Bounds on the spin states of a ligand-centred triangle of ions of spin 1/2, 1 and 1

The cluster has seven orbitals and nine electrons, with model parameters in eV:
- ion A: orbital d₁ at ε = −5; U = 8
- ions B and C: orbitals d₁ and d₂ at ε = −11; U = 8, J = 1
- ligand L: orbitals x and y at ε = −8; U = 4, J = 0.8
Each atom has Σ εᵢnᵢ + U Σ nᵢ↑nᵢ↓, plus Kanamori's (U − 5J/2)nᵢnⱼ − 2J Sᵢ·Sⱼ + J(c†ᵢ↑c†ᵢ↓cⱼ↓cⱼ↑ + h.c.) for each pair of its orbitals. The hopping −t Σσ (c†ᵢσ cⱼσ + h.c.) has t = 1.2 for A(d₁)–L(x); t = −0.6 for B(d₁)–L(x) and C(d₁)–L(x); t = 1.04 for B(d₁)–L(y); t = −1.04 for C(d₁)–L(y).

E(S) is this finite model's lowest energy with total spin S, measured from −55 eV, the rounded minimum without hopping. Which spin is lowest, and how much of the Hilbert space does a proof need?

Bounds are rounded outwards (lower ones down, upper ones up, after a tiny safety margin that can shift even round values). Unless stated otherwise, differences and percentages come from the printed numbers.

Write n(s) for an atom with n electrons and spin s. The atomic multiplets used below are
- A: 0(0) at 0; 1(1/2) at −5; 2(0) at −2
- B and C: 1(1/2) at −11; 2(1) at −17; 2(0) at −15; 3(1/2) at −14
- L: 2(1) at −14.4; 2(0) at −12.8 and −11.2; 3(1/2) at −16; 4(0) at −16

Sort the states of spin S into classes by the multiplet on each atom, merging classes that differ by a symmetry of the bond pattern. If a state's parts have lengths xₖ, then ⟨H⟩ ≥ Σ fₖxₖ² − 2Σ τₖₗxₖxₗ, where fₖ is class k's atomic energy and τₖₗ, for l < k, is the norm of the hopping between two classes. So this comparison matrix's lowest eigenvalue bounds E(S) from below. H also conserves the parity of the electron count in each of {A(d₁), B(d₁), C(d₁), L(x), L(y)}, B(d₂) and C(d₂), so each parity sector can have its own matrix, and E(S) is at least the least of their bounds. Numerically a lowest state lies in (odd, odd, odd) for S = 1/2, 3/2 and 5/2. There the matrix has 25 classes for S = 1/2, 19 classes for S = 3/2 and five classes for S = 5/2, of which the table lists the main ones.

class | A B C L | f | τ to earlier rows, S = 1/2 | τ to earlier rows, S = 3/2 | τ to earlier rows, S = 5/2 | x² at the bound, S = 1/2 | true weight
1 | 1(1/2) 2(1) 2(1) 4(0) | 0 | – | – | – | 0.470 | 0.724
2 | 1(1/2) 2(1) 2(0) 4(0) | 2 | – | – | no such state | 0.058 | <10⁻⁵
3 | 1(1/2) 3(1/2) 2(1) 3(1/2) | 3 | 1.70 to 1, 1.20 to 2 | 1.70 to 1, 1.20 to 2 | 1.70 to 1 | 0.281 | 0.170
4 | 2(0) 2(1) 2(1) 3(1/2) | 3 | 1.20 to 1 | 1.20 to 1 | 1.20 to 1 | 0.073 | 0.085
5 | 1(1/2) 3(1/2) 2(0) 3(1/2) | 5 | 1.20 to 2 | 1.20 to 2 | no such state | 0.017 | 0.0001
6 | 2(0) 2(1) 2(0) 3(1/2) | 5 | 1.20 to 2 | 1.20 to 2 | no such state | 0.010 | 0.0001
7 | 1(1/2) 3(1/2) 3(1/2) 2(1) | 7.6 | 1.47 to 3, 1.47 to 5 | 1.70 to 3, 1.20 to 5 | 1.70 to 3 | 0.013 | 0.003
8 | 2(0) 3(1/2) 2(1) 2(1) | 7.6 | 1.20 to 3, 1.33 to 4, 1.04 to 6 | 1.20 to 3, 1.40 to 4, 1.04 to 6 | 1.20 to 3, 1.47 to 4 | 0.017 | 0.006
9 | 0(0) 3(1/2) 2(1) 4(0) | 8 | 1.70 to 3 | 1.70 to 3 | no such state | 0.009 | 0.001
10 | 1(1/2) 3(1/2) 1(1/2) 4(0) | 9 | 1.47 to 3, 0.849 to 5 | 1.47 to 3, 0.849 to 5 | no such state | 0.008 | 0.0008
11 | 1(1/2) 3(1/2) 3(1/2) 2(0) | 9.2 | 1.47 to 3, 0.849 to 5 | 1.47 to 3, 0.849 to 5 | no such state | 0.008 | 0.002
12 | 2(0) 3(1/2) 2(1) 2(0) | 9.2 | 1.20 to 3, 1.20 to 4, 0.600 to 6 | 1.20 to 3, 1.34 to 4, 0.600 to 6 | no such state | 0.010 | 0.005
13 | 1(1/2) 3(1/2) 3(1/2) 2(0) | 10.8 | 1.47 to 3, 0.849 to 5 | 1.47 to 3, 0.849 to 5 | no such state | 0.006 | 0.0006
14 | 2(0) 3(1/2) 2(1) 2(0) | 10.8 | 1.20 to 3, 1.12 to 4, 0.600 to 6 | 1.20 to 3, 1.20 to 4, 0.600 to 6 | no such state | 0.007 | 0.001
the rest | … | … | … | … | … | 0.013 | 0.001

With their entries unrounded, the whole matrices' lowest eigenvalues are at least −1.7870, −1.8001 and −1.2005. Next, keep all states below a cut in f. Alone they give an upper bound. Keeping their coupling to the rest, whose own block is replaced by floors from its comparison matrix, gives a lower bound. For S = 1/2 the cuts keep 2, 6, 80, 197 and 337 of 490 states. The last row is a verified diagonalization, and the others took 1.3 s in all.

method | E(1/2) | E(3/2) | E(5/2)
classes by charge alone | ≥ −2.2168 | ≥ −1.8942 | ≥ −1.2182
classes by multiplet | ≥ −2.0785 | ≥ −2.0495 | ≥ −1.2182
classes by multiplet and parity | ≥ −1.7870 | ≥ −1.8001 | ≥ −1.2005
cut at 1 eV | [−1.787, 0.001] | [−1.801, 0.001] | [−1.201, 0.001]
cut at 3 eV | [−1.787, 0.001] | [−1.801, 0.001] | [−1.201, 0.001]
cut at 6 eV | [−1.472, −1.063] | [−1.321, −1.063] | [−1.175, −1.063]
cut at 10 eV | [−1.2324, −1.2029] | [−1.2234, −1.1987] | [−1.1743, −1.1742]
cut at 16 eV | [−1.2294, −1.2245] | [−1.2215, −1.2172] | [−1.1743, −1.1742]
all states | [−1.22939, −1.22938] | [−1.22144, −1.22143] | [−1.17429, −1.17428]

For S = 1/2 the multiplet bound in the sector shown misses the last row's upper end by 0.55762 eV, or 45% of |E(1/2)|, which measures the gain from hopping. Making the true state's couplings between classes all negative accounts for 0.1% of the unrounded slack; that part is interference around loops of classes. Finer classes needn't help: for S = 3/2, splitting the charge classes by multiplet lowers the bound. The ground state is a doublet, and the quartet is 7.94 to 7.96 meV higher. Given its upper bound, the rows down to the cut at 10 eV already exclude the other spins shown. Comparing the bounds by multiplet and parity with each other would wrongly favour S = 3/2.

With every hopping scaled, the bound by multiplet and parity and a numerical eigenvector give these brackets.

factor | E(1/2) | E(3/2) | E(5/2) | width/|E(1/2)|
0.25 | [−0.0919, −0.0888] | [−0.0922, −0.0887] | [−0.08871, −0.08849] | 3.5%
0.5 | [−0.389, −0.342] | [−0.393, −0.341] | [−0.3405, −0.3375] | 14%
1.5 | [−4.131, −2.470] | [−4.065, −2.446] | [−2.344, −2.270] | 67%
2 | [−7.027, −3.956] | [−6.711, −3.917] | [−3.636, −3.499] | 78%